Ground-state bootstrap of an anharmonic well in a magnetic field

A spinless particle of unit mass and charge moves in ℝ², with ħ = 1, in a uniform field B = 2 across the plane. H = ½(p − A)² + V, with A = ½B(−y, x) and
  V = −2(x² + y²) − 0.1(x² + y²)² + 0.5(x² + y²)³ + 0.5x².
Bound the ground energy E₀ on both sides.

Bounds, including those on V and trial energies, are rounded outwards (lower ones down, upper ones up). Widths, growth factors and percentages come from the printed numbers, and keep two significant digits.

Expanded,
  H = 0.5p_x² + 0.5p_y² − xp_y + yp_x + 0.5x⁶ + 1.5x⁴y² + 1.5x²y⁴ + 0.5y⁶ − 0.1x⁴ − 0.2x²y² − 0.1y⁴ − x² − 1.5y².
Means are averaged over the symmetries (x, y) → (−x, −y); y → −y with complex conjugation. The equations of motion are
  i[H, x] = p_x + y
  i[H, y] = p_y − x
  i[H, p_x] = p_y − 3x⁵ − 6x³y² − 3xy⁴ + 0.4x³ + 0.4xy² + 2x
  i[H, p_y] = −p_x − 3x⁴y − 6x²y³ − 3y⁵ + 0.4x²y + 0.4y³ + 3y
and stationarity gives
  O = xy: ⟨xp_y⟩ + ⟨yp_x⟩ − ⟨x²⟩ + ⟨y²⟩ = 0
  O = xp_x: ⟨p_x²⟩ + ⟨xp_y⟩ + ⟨yp_x⟩ − 3⟨x⁶⟩ − 6⟨x⁴y²⟩ − 3⟨x²y⁴⟩ + 0.4⟨x⁴⟩ + 0.4⟨x²y²⟩ + 2⟨x²⟩ = 0
  O = yp_y: ⟨p_y²⟩ − ⟨xp_y⟩ − ⟨yp_x⟩ − 3⟨x⁴y²⟩ − 6⟨x²y⁴⟩ − 3⟨y⁶⟩ + 0.4⟨x²y²⟩ + 0.4⟨y⁴⟩ + 3⟨y²⟩ = 0
No operator lowers the ground energy, so ⟨O†[H, O]⟩ ≥ 0:
  O = x − iy: −⟨xp_y⟩ + ⟨yp_x⟩ + ⟨x²⟩ + ⟨y²⟩ + 1 ≥ 0
  O = p_x + ip_y: −⟨p_x²⟩ − ⟨p_y²⟩ + 3⟨x⁵p_y⟩ − 3⟨x⁴yp_x⟩ + 6⟨x³y²p_y⟩ − 6⟨x²y³p_x⟩ + 3⟨xy⁴p_y⟩ − 3⟨y⁵p_x⟩ − 0.4⟨x³p_y⟩ + 0.4⟨x²yp_x⟩ − 0.4⟨xy²p_y⟩ + 0.4⟨y³p_x⟩ − 2⟨xp_y⟩ + 3⟨yp_x⟩ + 9⟨x⁴⟩ + 18⟨x²y²⟩ + 9⟨y⁴⟩ − 0.8⟨x²⟩ − 0.8⟨y²⟩ − 2.5 ≥ 0
  O = p_x − ip_y: ⟨p_x²⟩ + ⟨p_y²⟩ − 3⟨x⁵p_y⟩ + 3⟨x⁴yp_x⟩ − 6⟨x³y²p_y⟩ + 6⟨x²y³p_x⟩ − 3⟨xy⁴p_y⟩ + 3⟨y⁵p_x⟩ + 0.4⟨x³p_y⟩ − 0.4⟨x²yp_x⟩ + 0.4⟨xy²p_y⟩ − 0.4⟨y³p_x⟩ + 2⟨xp_y⟩ − 3⟨yp_x⟩ + 9⟨x⁴⟩ + 18⟨x²y²⟩ + 9⟨y⁴⟩ − 0.8⟨x²⟩ − 0.8⟨y²⟩ − 2.5 ≥ 0
  O = p_x − ix: −⟨p_x²⟩ + ⟨xp_y⟩ − ⟨yp_x⟩ − 3⟨x⁶⟩ − 6⟨x⁴y²⟩ − 3⟨x²y⁴⟩ + 7.9⟨x⁴⟩ + 9.4⟨x²y²⟩ + 1.5⟨y⁴⟩ + 1.4⟨x²⟩ − 0.2⟨y²⟩ − 0.5 ≥ 0
  O = p_y − iy: −⟨p_y²⟩ + ⟨xp_y⟩ − ⟨yp_x⟩ − 3⟨x⁴y²⟩ − 6⟨x²y⁴⟩ − 3⟨y⁶⟩ + 1.5⟨x⁴⟩ + 9.4⟨x²y²⟩ + 7.9⟨y⁴⟩ − 0.2⟨x²⟩ + 2.4⟨y²⟩ − 1 ≥ 0
Products of x and p are Weyl-ordered.

The lowest Landau level and V ≥ −1.681, which a sum of squares proves, give E₀ ≥ −0.681. With mixed moments, H equals 0.346 + v†Gv, where the positive pivots of G's Gaussian elimination show that it is a sum of squares:
  v = (p_y, ip_x, iy³, xy², ix²y, x³, iy, x), G = [0.5, −0.217, −0.45, 0, −0.178, 0, −0.173, −0.5; −0.217, 0.5, 0, 0.658, 0, 0.445, 0.5, 0.173; −0.45, 0, 0.5, −0.317, 0.197, −0.214, −0.05, 0.471; 0, 0.658, −0.317, 1.106, −0.125, 0.707, 0.69, −0.079; −0.178, 0, 0.197, −0.125, 0.086, −0.0847, −0.021, 0.186; 0, 0.445, −0.214, 0.707, −0.0847, 0.5, 0.466, −0.05; −0.173, 0.5, −0.05, 0.69, −0.021, 0.466, 0.508, 0.127; −0.5, 0.173, 0.471, −0.079, 0.186, −0.05, 0.127, 0.513], pivots ≈ 0.50, 0.41, 0.0010, 0.039, 0.0078, 0.0066, 0.0011, 0.0034
So E₀ ≥ 0.346.

By themselves, squares O†O with O above weight 3 add nothing, since their leading terms can't cancel. They count in the rows that impose both ⟨O†O⟩ ≥ 0 and ⟨O†[H, O]⟩ ≥ 0. The weights are 1 for x and y and 3 for each momentum. The table has the least and greatest ⟨H⟩ that the constraints allow, for all O up to a weight, from exactly checked semidefinite duals. The width between them is relative to E₀ − min V ≈ 2.14.

constraints | free moments | lower | upper | width | seconds
squares only | 17 | 0.35 | none | — | 0.01
both, weight 3 | 17 | 0.35 | 1.04 | 0.32 | 0.04
both, weight 4 | 30 | 0.435 | 0.60 | 0.077 | 0.08
both, weight 5 | 46 | 0.4576 | 0.547 | 0.042 | 0.2
both, weight 6 | 63 | 0.460431 | 0.460543 | 5.2×10⁻⁵ | 0.8
both, weight 7 | 87 | 0.46047474 | 0.46047479 | 2.3×10⁻⁸ | 4

A trial state with 46 oscillator states a mode gives E₀ ≤ 0.46047477. With constraints left out at weight 6, each bound's distance from the opposite end of the best interval, [0.46047474, 0.46047477], grows by the factor in brackets:

restriction | lower | upper
momenta appear in no product | 0.390 (×1600) | 1.03 (×8300)
no product of two momenta | 0.46036 (×2.6) | 0.539 (×1200)
no O above weight 3 mixes variables | 0.438 (×510) | 0.71 (×3700)
⟨O†[H, O]⟩ ≥ 0 only to weight 5, stationarity kept | 0.46021 (×6.0) | 0.460548 (×1.1)
⟨O†O⟩ only to weight 5 | 0.46002 (×10) | 0.497 (×540)

With ⟨H⟩ at most the trial state's energy, the constraints bound other means, beside uncertified values.

mean of | certified at weight 6 | an optimum with squares only
L = xp_y − yp_x | [0.01525, 0.01540] | 0.53
x² + y² | [0.71689, 0.71707] | 0.99
x² − y² | [−0.10051, −0.10033] | −0.32
(x² + y²)² | [0.84220, 0.84244] | 1.03

The trial states (x + iy)ᵐ exp(−(x² + y²)/4v) have energies
  m = 0: 0.25/v − 2.5v − 0.8v² + 24v³ ≤ 0.656 at v = 0.29
  m = 1: 0.5/v − 1 − 5v − 2.4v² + 96v³ ≤ 1.065 at v = 0.23
At B = 0, weight 6 and a trial state put the ground energy in [0.088840, 0.088853], so the diamagnetic shift is in [0.3716217, 0.3716348]. Keeping the zero-field state adds B²⟨x² + y²⟩/8 ≈ 0.3980, which is 7.1% above the shift's upper bound. In other fields, at weight 6:

B | E₀ | ⟨xp_y − yp_x⟩
1 | [0.185750, 0.185815] | [0.0051, 0.0053]
3 | [0.86920, 0.86959] | [0.0514, 0.0548]
4 | [1.240, 1.331] | [0.57, 1.31]